Three charges in a plane: finding a lower bound with a short, complete proof

Particles 1 and 2 move in the xy plane with masses 1 and 2 and charges −1 and −1, around a fixed particle 3 of charge 2. The distances of 1 and 2 from 3 are a and b, and from each other u. Throughout, ∇² stands for Σ∇ᵢ²/mᵢ and ∇f·∇g for Σ∇ᵢf·∇ᵢg/mᵢ, summed over the moving particles. E is the ground-state energy. In units with ħ = 1, in which the Coulomb energy of unit charges at unit distance is 1,
  H = −∇²/2 + V, with V = −2/a − 2/b + 1/u.
A large variational calculation gives E ≈ −18.7808 (computed), and the continuum starts at −16. The task is to prove a lower bound without a basis set.

The configurations are |a − b| ≤ u ≤ a + b. The cosines of the triangle's angles at 1, 2 and 3 are c₁ = (a² + u² − b²)/(2au), c₂ = (b² + u² − a²)/(2bu) and c = (a² + b² − u²)/(2ab). The lowest state is unique and has no nodes, so it is a function of a, b and u. With Δ = ∇²,
  |∇a|² = 1, |∇b|² = 1/2, |∇u|² = 3/2, ∇a·∇b = 0, ∇a·∇u = c₁, ∇b·∇u = c₂/2, Δa = 1/a, Δb = 1/(2b), Δu = 3/(2u).

The local energy of φ = exp(−S) is
  W = Hφ/φ = V + ΔS/2 − |∇S|²/2.
For any state ψ of this form, integration by parts gives ⟨ψ|H − W|ψ⟩ = ∫|∇ψ − ψ∇φ/φ|²/2 ≥ 0, so E ≥ inf W (Barta's inequality). Here S must be finite inside the region. It may have cusps, but no kink across a surface, which would add a delta function to W. To be checked by hand, the proof must be short, so allow at most 60 terms in the numerator of W minus a constant, as one fraction in a, b and u. Limits are for ε → 0⁺. Proved bounds are rounded outwards.

A beam search adds simple terms to S one at a time, within that limit, with constants sized from the variational calculation. At each step it keeps up to three forms of S, judged by their gap to the computed E and the length of the numerator, and in all it tries about 120. The steps below retrace the winning form, and show in hindsight that all but the last fall short of the final bound. Each new term is compared with others that are picked afterwards, from those that do clearly worse, or from the best few of those that are too long for the search.

Start with S = αa + βb, for which
  W = (α − 4)/(2a) + (β − 8)/(4b) + 1/u − α²/2 − β²/4.
A search over simple configurations finds a few that bound inf W from above.
  At a = 0.1, b = ε, u = 0.1 + ε (particle 2 at 3, in line on opposite sides of 3), εW tends to C₁ = β/4 − 2, which must not be negative.
  At a = 0.1, b = 1/ε + 0.1, u = 1/ε (particle 2 far away, in line on the same side of 3), W tends to W₁ = −α²/2 − β²/4 + 5α − 20.
So inf W ≤ W₁ + 12C₁ = −α²/2 − β²/4 + 5α + 3β − 44 = −45/2 − (α − 5)²/2 − (β − 6)²/4. Whatever the coefficients, that is at most −22.5.

Some candidates for a term γf, with all the coefficients optimized (computed):
  f | terms in the numerator | best γ | inf W
  (a − b)²/(0.3 + a + b)² | 70 | no gain (meaning under about 1% of what is left to gain)
  ln(0.3 + b + u) | 26 | no gain
  ab/(a + b) | 16 | 0.73 | −21.9
Another candidate within the limit, ab/(a + b + u), does better at this step. But the winning form has f = ab/(a + b), for which Δf = (a − b)(a³ − 2b³)/(2ab(a + b)³), so that S = αa + βb + γab/(a + b).
The optimum has α ≈ 3.42, β ≈ 7.27 and γ ≈ 0.729. To leave room to round the coefficients, aim for E ≥ −22.

Round the coefficients to fractions one at a time, optimizing the rest again. Repeat with larger denominators, and keep the shortest proof found. With S = 69a/20 + 73b/10 + 7ab/(10(a + b)),
  ∂S/∂a = 69/20 + 7b/(10(a + b)) − 7ab/(10(a + b)²) = (69a² + 138ab + 83b²)/(20(a + b)²)
  ∂S/∂b = 73/10 + 7a/(10(a + b)) − 7ab/(10(a + b)²) = (80a² + 146ab + 73b²)/(10(a + b)²)
  ∂S/∂u = 0
  ΔS = (80a⁴ + 281a³b + 426a²b² + 266ab³ + 83b⁴)/(20ab(a + b)³)
Multiply W + 22 by D = 800abu(a + b)⁴, which is positive, one part at a time:
  D(V + 22) = 800a⁵b − 1600a⁵u + 3200a⁴b² − 8000a⁴bu + 4800a³b³ − 16000a³b²u + 3200a²b⁴ − 16000a²b³u + 800ab⁵ − 8000ab⁴u − 1600b⁵u + 17600a⁵bu + 70400a⁴b²u + 105600a³b³u + 70400a²b⁴u + 17600ab⁵u
  DΔS/2 = 1600a⁵u + 7220a⁴bu + 14140a³b²u + 13840a²b³u + 6980ab⁴u + 1660b⁵u
  D|∇S|²/2 = abu(69a² + 138ab + 83b²)² + 2abu(80a² + 146ab + 73b²)²
    = 17561a⁵bu + 65764a⁴b²u + 96490a³b³u + 65540a²b⁴u + 17547ab⁵u
  N = D(W + 22) = 800a⁵b + 3200a⁴b² − 780a⁴bu + 4800a³b³ − 1860a³b²u + 3200a²b⁴ − 2160a²b³u + 800ab⁵ − 1020ab⁴u + 60b⁵u + 39a⁵bu + 4636a⁴b²u + 9110a³b³u + 4860a²b⁴u + 53ab⁵u
Take out squares, and factors that can't be negative in any configuration:
  N = 55b³u(b − 2a)² + 20ab(39a³ + 93a²b + 119ab² + 40b³)(a + b − u) + 20a⁵b + 560a⁴b² + 560a³b³ + 20a²b⁴ + 5b⁵u + 39a⁵bu + 4636a⁴b²u + 9110a³b³u + 4860a²b⁴u + 53ab⁵u
In the final forms, every term is a product of squares and of factors that are nonnegative in the allowed ranges, so W ≥ −22 everywhere, and E ≥ −22.